Keeping one direction of a positive remainder for a quadratic-plus-sextic potential in three dimensions

A particle in three dimensions has H = −∇² + V with V = 4r⁶ − 9r² (ħ²/2m = 1). E₀ is its lowest energy. Compare V with a solvable potential, then improve that bound by the Cauchy–Schwarz inequality.

Bounds are rounded outwards (lower ones down, upper ones up). Percentages come from the rounded numbers as printed.

The ground state has no node, so work among radial states. Here ∇²ψ = ψ″ + 2ψ′/r, with weight r².

With the harmonic potential V₀ = 9r², H₀ has levels eₙ = 3(4n + 3). It has φ = e^(−3r²/2) at energy e₀ = 9 and a gap Δ = 12 above it. The remainder P = V − V₀ + 59/4 is nonnegative,
  V − V₀ + 59/4 = 4r⁶ − 18r² + 59/4 = 4r²(r² − 5/4)² + 10(r² − 97/80)² + 31/640 ≥ 0
and dropping it gives E₀ ≥ 9 − 59/4 = −23/4.

Keep instead P ≥ |Pφ⟩⟨Pφ|/⟨P⟩ and H₀ ≥ e₀ + Δ(1 − |φ⟩⟨φ|). Their sum exceeds e₀ by at least the lower eigenvalue δ of a 2 × 2 matrix on the span of φ and Pφ, with trace Δ + ⟨P²⟩/⟨P⟩ and determinant Δ⟨P⟩. Averaging over the normalized φ², ⟨rⁿ⁺²⟩/⟨rⁿ⟩ = (n + 3)/6, so ⟨r²⟩ = 1/2, ⟨r⁴⟩ = 5/12, ⟨r⁶⟩ = 35/72, ⟨r⁸⟩ = 35/48 and ⟨r¹²⟩ = 5005/1728. Then
  ⟨P⟩ = ⟨4r⁶ − 18r² + 59/4⟩ = 35/18 − 9 + 59/4 = 277/36
  ⟨P²⟩ = ⟨16r¹² − 144r⁸ + 118r⁶ + 324r⁴ − 531r² + 3481/16⟩ = 5005/108 − 105 + 2065/36 + 135 − 531/2 + 3481/16 = 37051/432
  trace = 12 + (37051/432)/(277/36) = 76939/3324 and determinant = 277/3
so E₀ ≥ −23/4 + δ = −23/4 + 76939/6648 − √((76939/6648)² − 277/3) > −0.63. From above, φ itself gives E₀ ≤ −23/4 + 277/36 = 35/18 < 1.95.

Take ψ = (1 + 4r²)φ with φ = e^(−2r²), so that ψ′/φ = 4r − 16r³. Averaging over the normalized φ², ⟨rⁿ⁺²⟩/⟨rⁿ⟩ = (n + 3)/8, so ⟨r²⟩ = 3/8, ⟨r⁴⟩ = 15/64, ⟨r⁶⟩ = 105/512, ⟨r⁸⟩ = 945/4096 and ⟨r¹⁰⟩ = 10395/32768. Then
  norm = ⟨16r⁴ + 8r² + 1⟩ = 15/4 + 3 + 1 = 31/4
  kinetic = ⟨256r⁶ − 128r⁴ + 16r²⟩ = 105/2 − 30 + 6 = 57/2
  potential = ⟨64r¹⁰ + 32r⁸ − 140r⁶ − 72r⁴ − 9r²⟩ = 10395/512 + 945/128 − 3675/128 − 135/8 − 27/8 = −10893/512
and E₀ ≤ (57/2 − 10893/512)/(31/4) = 3699/3968 < 0.94.

So −0.63 ≤ E₀ ≤ 0.94, a gap of 27% of the zero-point energy (5.92). Numerically (uncertified) E₀ ≈ 0.725. On the same scale the lower bounds −5.75 and −0.63 miss it by 109% and 23%, and the upper bounds 1.95 and 0.94 by 21% and 3.6%. The projection recovers 79% of what dropping P lost.